Lower bounds from smaller clusters, for π⁺ π⁺ p̄ μ⁻

Four point charges move in continuous three-dimensional space, with H = Σ pᵢ²/2mᵢ + Σᵢ<ⱼ qᵢqⱼ/rᵢⱼ and ħ = 1. Particles 1 to 4 are p̄, π⁺, π⁺, μ⁻, with charges −1, +1, +1, −1 and masses 8.88, 1.321, 1.321, 1 in muon masses, so that energies are in muonic hartree. Only Coulomb forces act, and nothing decays. E is the bottom of the spectrum, at zero total momentum, with identical particles symmetric in space. Labels such as 12 name groups of particles. Bound E by splitting H.

Bounds are rounded outwards (lower ones down, upper ones up), with each ν in the sums over pairs rounded down. Gaps, and percentages of them, come from the printed numbers.

If H is split into pieces, E is at least the sum of their ground energies. An attraction −g/r with kinetic energy νk²/2, where the momentum k is conjugate to the separation, has the ground energy −g²/(2ν). An isolated pair has ν = 1/mᵢ + 1/mⱼ:
attracting pairs | g | ν | energy alone
12, 13 | 1 | 1/8.88 + 1/1.321 | −0.5750
24, 34 | 1 | 1/1.321 + 1 | −0.2846

Drop the repulsions (14, 23) and divide each particle's kinetic energy equally among its attractions. Rounded down, the pairs get ν₁₂ = ν₁₃ = 0.4348; ν₂₄ = ν₃₄ = 0.8785, so E ≥ −½[2 × 1/0.4348 + 2 × 1/0.8785] ≥ −3.4383. Better, particle 1 gives 0.5 to 12 and 0.5 to 13; 2 gives 0.79 to 12 and 0.21 to 24; 3 gives 0.79 to 13 and 0.21 to 34; 4 gives 0.5 to 24 and 0.5 to 34. Then ν₁₂ = ν₁₃ = 0.6543; ν₂₄ = ν₃₄ = 0.6589, and E ≥ −½[2 × 1/0.6543 + 2 × 1/0.6589] ≥ −3.0461.

At zero total momentum p₁ can be eliminated, and any combination Σcₙpₙ with cⱼ − cᵢ = 1 (and c₁ = 0) is conjugate to the separation of i and j. A semidefinite program picks
k₁₂ = p₂ + 0.124p₃ + 0.33p₄, ν₁₂ = 0.734
k₁₃ = 0.124p₂ + p₃ + 0.33p₄, ν₁₃ = 0.734
k₂₄ = −0.327p₂ + 0.101p₃ + 0.673p₄, ν₂₄ = 1.051
k₃₄ = 0.101p₂ − 0.327p₃ + 0.673p₄, ν₃₄ = 1.051
To three decimals, Σνk² is 0.868p₂² + 0.868p₃² + 1.112p₄² + 0.225p₂·p₃ + 0.225p₂·p₄ + 0.225p₃·p₄, and twice the kinetic energy is 0.87p₂² + 0.87p₃² + 1.113p₄² + 0.225p₂·p₃ + 0.225p₂·p₄ + 0.225p₃·p₄. Unrounded, the latter minus the former is positive semidefinite. So E ≥ −½[2 × 1/0.734 + 2 × 1/1.051] ≥ −2.3139.

A triple can also keep part of a repulsion. Each takes a positive part of the kinetic form, which fixes its three ν (rounded here, with their shares of the isolated values; the rest of each is spent in triples that lack that pair). Its energy is at least inf (hφ)/φ for its Hamiltonian h and any φ > 0 (Barta). Here log φ is a polynomial of 255 terms in compactified distances, and Bernstein expansions verify the infimum. With optimized shares:
123: potential −0.63/r₁₂ − 0.63/r₁₃ + 0.68/r₂₃, with ν₁₂ = 0.4807 (55%), ν₁₃ = 0.4807 (55%), ν₂₃ = 0.5357 (35%). Its pair 12 alone would have −0.4128, and the triple is above −0.41849.
124 (and likewise 134): potential −0.37/r₁₂ − 0.61/r₂₄ + 0.5/r₁₄, with ν₁₂ = 0.3742 (43%), ν₂₄ = 0.8292 (47%), ν₁₄ = 0.1378 (12%). Its pair 24 alone would have −0.2244, and the triple is above −0.22604.
234: potential −0.39/r₂₄ − 0.39/r₃₄ + 0.32/r₂₃, with ν₂₄ = 0.6977 (40%), ν₃₄ = 0.6977 (40%), ν₂₃ = 0.0171 (1.1%). Its pair 24 alone would have −0.1090, and the triple is above −0.14683.
So E ≥ −0.41849 − 2 × 0.22604 − 0.14683 ≥ −1.0174.

Alternatively, keep all six forces. At each distance R of its nuclei, a hydrogen molecule's electrons lie above the clamped curve W(R), which includes 1/R and is bounded below separately. Let −ε(s) be the resulting lower bound on the nuclear motion sk²/2 + W, so that ε(0) = 1.1746. Reversing all charges, let 2 and 3 play the molecule's electrons, with an inverse mass of at least a = 0.757, and keep only the relative motion of 1 and 4, whose inverse masses, rounded down, add up to ν = 1.1126. Scaling gives s = ν/a ≥ 1.4, and E ≥ −ε/a = −1.0118/0.757 ≥ −1.3366. Better, give a share θ of the whole potential to this molecule, with a = 0.7547, and the rest to a second, of opposite charges, in which 1 and 4 play the electrons, with inverse mass b = 0.1126. What is left lets the nuclei vibrate with s = (1.1126 − 2b)/a ≥ 1.1 and (1.514 − 2a)/b ≥ 0.04. So E ≥ −1.0118θ²/a − 1.1181(1 − θ)²/b, whose maximum, near θ = 0.881, is at least −1.1812. The value ε = 1.0118 isn't set by the well, but is all that is proved about W beyond R = 170.

From above, 200 correlated Gaussians give E ≤ −0.8950, in ball arithmetic. Relative to that energy:
pieces | E ≥ | gap | seconds
pairs, equal shares | −3.4383 | 284% | –
pairs, tuned shares | −3.0461 | 240% | –
pairs, mixed momenta | −2.3139 | 159% | 0.02
triples | −1.0174 | 14% | 46
one hydrogen molecule | −1.3366 | 49% | –
two hydrogen molecules | −1.1812 | 32% | –
Thus −1.0174 ≤ E ≤ −0.8950, from the row for triples. Triples close 91% of the gap that pairs leave.

The rest is uncertified. The triples' own trial energies add up to −1.0084, so up to about 7.4% of their gap comes from bounding them, and the rest from the splitting. With the repulsions dropped, the best triples would give about −2.25. In the Gaussian state the repulsion is 0.374 (14) and 0.408 (23), or 55% of the pairs' gap of 1.4189. Each triple's mean in that state exceeds its bound. The last column is the loss, relative to |E|, of the best splitting without that triple and its copies.
triple | mean | excess, over all copies | loss without it
123 | −0.38846 | 0.03003 | 30%
124 (×2) | −0.19722 | 0.05764 | 58%
234 | −0.11216 | 0.03467 | 13%

The relaxations' optimal ⟨1/r⟩, beside the Gaussian state's:
pairs | coupling | pairs' optimum | triples' optimum | Gaussians
12, 13 | −1 | 1.36 | 0.83 | 0.819
14 | +1 | dropped | 0.33 | 0.374
23 | +1 | dropped | 0.31 | 0.408
24, 34 | −1 | 0.951 | 0.50 | 0.467